A sum of squares for the Majorana–Hubbard model on a graph of six sites and seven bonds

The γᵢ are Hermitian, with γᵢγⱼ + γⱼγᵢ = 2δᵢⱼ, and act on 8 states, of both fermion parities. A string is a Hermitian product such as iγ₁γ₂, and squares to 1. Enclose the lowest eigenvalue E₀ of
  (a) H = iγ₁γ₂ − iγ₂γ₃ − iγ₂γ₄ − iγ₂γ₅ + 2iγ₂γ₆ + iγ₄γ₆ − iγ₅γ₆ + γ₁γ₂γ₄γ₆
  (b) H = iγ₁γ₂ + iγ₂γ₃ + iγ₂γ₄ + iγ₂γ₅ + iγ₂γ₆ + iγ₄γ₆ + iγ₅γ₆ + γ₁γ₂γ₄γ₆ + γ₁γ₂γ₅γ₆ + γ₂γ₃γ₄γ₆ + γ₂γ₃γ₅γ₆

Bounds are rounded outwards (lower ones down, upper ones up). Unless stated otherwise, percentages come from the rounded numbers as printed.

(a) Giving each term its own lowest eigenvalue, E₀ ≥ −9. The aim is to write the energy as a constant plus squares A†A, whose means cannot be negative. Take
  A₁ = 1 − iγ₁γ₂ + 2iγ₄γ₆ − γ₄γ₅
    A₁†A₁ = 7 − 2iγ₁γ₂ + 4iγ₄γ₆ + 4γ₁γ₂γ₄γ₆ − 4iγ₅γ₆
  A₂ = 6γ₂ − 3iγ₁ − 2iγ₃ − 2iγ₄ − 2iγ₅ + 4iγ₆
    A₂†A₂ = 73 + 36iγ₁γ₂ − 24iγ₂γ₃ − 24iγ₂γ₄ − 24iγ₂γ₅ + 48iγ₂γ₆
Let W = 6A₁†A₁ + A₂†A₂, and compare it with the energy term by term:
operator | coefficient in W | in 24H
iγ₁γ₂ | 6·(−2) + 36 = 24 | 24
iγ₂γ₃ | −24 | −24
iγ₂γ₄ | −24 | −24
iγ₂γ₅ | −24 | −24
iγ₂γ₆ | 48 | 48
iγ₄γ₆ | 6·4 = 24 | 24
iγ₅γ₆ | 6·(−4) = −24 | −24
γ₁γ₂γ₄γ₆ | 6·4 = 24 | 24
1 | 6·7 + 73 = 115 | 0
So 24H = W − 115. As ⟨W⟩ ≥ 0, E₀ ≥ −115/24 ≥ −4.7917.

For an upper bound, start from the uniform mixture with iγ₁γ₄ = 1, iγ₂γ₆ = −1. With c = cos θ and s = sin θ, U = exp(iθG/2) has U†PU = cP + i·sPG if P anticommutes with G. Apply U in turn for
  G = iγ₁γ₆, c₁ = 21/29, s₁ = 20/29
  G = iγ₄γ₆, c₂ = 15/17, s₂ = 8/17
  G = γ₁γ₂γ₄γ₅, c₃ = 24/25, s₃ = −7/25
  G = γ₁γ₄γ₅γ₆, c₄ = 24/25, s₄ = −7/25
Only products of the fixed strings have nonzero means in the starting state, so ⟨iγ₁γ₂⟩ = −s₁c₄ + c₁s₂s₃s₄ = −195768/308125, ⟨iγ₂γ₃⟩ = 0, ⟨iγ₂γ₄⟩ = c₁s₂c₄ + s₁s₃s₄ = 23492/61625, ⟨iγ₂γ₅⟩ = −c₃s₄ = 168/625, ⟨iγ₂γ₆⟩ = −c₁c₂c₃c₄ = −36288/61625, ⟨iγ₄γ₆⟩ = −s₁c₃ = −96/145, ⟨iγ₅γ₆⟩ = −s₃ = 7/25, ⟨γ₁γ₂γ₄γ₆⟩ = −c₃c₄ = −576/625. This gives ⟨H⟩ = −195768/308125 − 23492/61625 − 168/625 + 2·(−36288/61625) − 96/145 − 7/25 − 576/625 ≤ −4.3267.

Hence −4.7917 ≤ E₀ ≤ −4.3267, a gap of 11% of the trial energy's depth below the spectrum's mean (at 0). Numerically (uncertified) E₀ ≈ −4.6519, so the upper bound has 70% of the slack. Of the unrounded lower bound's slack in the ground state, in shares rounded to add up, the squares in turn hold 84%, 16%.

(b) Term by term, E₀ ≥ −11. H is unchanged by the site permutation (4 5). Average the ground state over the group that this generates, and write ≃ between operators that then have equal means. Then H ≃ iγ₁γ₂ + iγ₂γ₃ + 2iγ₂γ₄ + iγ₂γ₆ + 2iγ₄γ₆ + 2γ₁γ₂γ₄γ₆ + 2γ₂γ₃γ₄γ₆. Take
  A₁ = 2iγ₁γ₂ − 6iγ₅γ₆ + 9γ₁γ₂γ₄γ₆ + 2iγ₁γ₄ − 2iγ₁γ₆ − 10iγ₁γ₂γ₄γ₅ + 6iγ₁γ₃γ₅γ₆ − 2iγ₁γ₄γ₅γ₆
    A₁†A₁ = 269 + 24γ₁γ₂γ₅γ₆ − 36iγ₄γ₆ + 36iγ₂γ₄ + 36iγ₂γ₆ + 24γ₂γ₃γ₅γ₆ − 48γ₂γ₄γ₅γ₆ + 24γ₁γ₄γ₅γ₆ + 120γ₁γ₂γ₄γ₆ + 180iγ₅γ₆ + 36iγ₂γ₅ − 24γ₃γ₄γ₅γ₆ + 120γ₂γ₃γ₄γ₆ ≃ 269 + 144γ₁γ₂γ₄γ₆ + 144iγ₄γ₆ + 72iγ₂γ₄ + 36iγ₂γ₆ + 144γ₂γ₃γ₄γ₆
  A₂ = 1 + 3iγ₂γ₄ + 2γ₁γ₄ − 2γ₃γ₄ + γ₄γ₅ + γ₄γ₆
    A₂†A₂ = 20 + 6iγ₂γ₄ + 12iγ₁γ₂ + 12iγ₂γ₃ + 6iγ₂γ₅ + 6iγ₂γ₆ ≃ 20 + 12iγ₂γ₄ + 12iγ₁γ₂ + 12iγ₂γ₃ + 6iγ₂γ₆
Let W = A₁†A₁ + 6A₂†A₂:
operator | in W | in 72H
iγ₁γ₂ | 6·12 = 72 | 72
iγ₂γ₃ | 6·12 = 72 | 72
iγ₂γ₄ | 72 + 6·12 = 144 | 144
iγ₂γ₆ | 36 + 6·6 = 72 | 72
iγ₄γ₆ | 144 | 144
γ₁γ₂γ₄γ₆ | 144 | 144
γ₂γ₃γ₄γ₆ | 144 | 144
1 | 269 + 6·20 = 389 | 0
So 72H ≃ W − 389. Thus E₀ ≥ −389/72 ≥ −5.4028.

For an upper bound, start from the uniform mixture with iγ₁γ₂ = iγ₄γ₆ = −1. Apply U in turn for
  G = iγ₄γ₅, c₁ = 21/29, s₁ = 20/29
  G = iγ₁γ₃, c₂ = 21/29, s₂ = −20/29
  G = iγ₂γ₆, c₃ = 15/17, s₃ = 8/17
  G = iγ₁γ₆, c₄ = 40/41, s₄ = −9/41
Then ⟨iγ₁γ₂⟩ = −c₂c₃c₄ = −12600/20213, ⟨iγ₂γ₃⟩ = s₂c₃ = −300/493, ⟨iγ₂γ₄⟩ = −c₁s₃ = −168/493, ⟨iγ₂γ₅⟩ = −s₁s₃ = −160/493, ⟨iγ₂γ₆⟩ = c₂c₃s₄ = −2835/20213, ⟨iγ₄γ₆⟩ = −c₁c₃c₄ = −12600/20213, ⟨iγ₅γ₆⟩ = −s₁c₃c₄ = −12000/20213, ⟨γ₁γ₂γ₄γ₆⟩ = −c₁c₂ = −441/841, ⟨γ₁γ₂γ₅γ₆⟩ = −s₁c₂ = −420/841, ⟨γ₂γ₃γ₄γ₆⟩ = c₁s₂c₄ = −16800/34481, ⟨γ₂γ₃γ₅γ₆⟩ = s₁s₂c₄ = −16000/34481. This gives ⟨H⟩ = −12600/20213 − 300/493 − 168/493 − 160/493 − 2835/20213 − 12600/20213 − 12000/20213 − 441/841 − 420/841 − 16800/34481 − 16000/34481 ≤ −5.2295.

Hence −5.4028 ≤ E₀ ≤ −5.2295, a gap of 3.3% of the trial energy's depth below the spectrum's mean (at 0). Numerically E₀ ≈ −5.3166, so the upper bound has 50% of the slack. The squares hold 90%, 10%.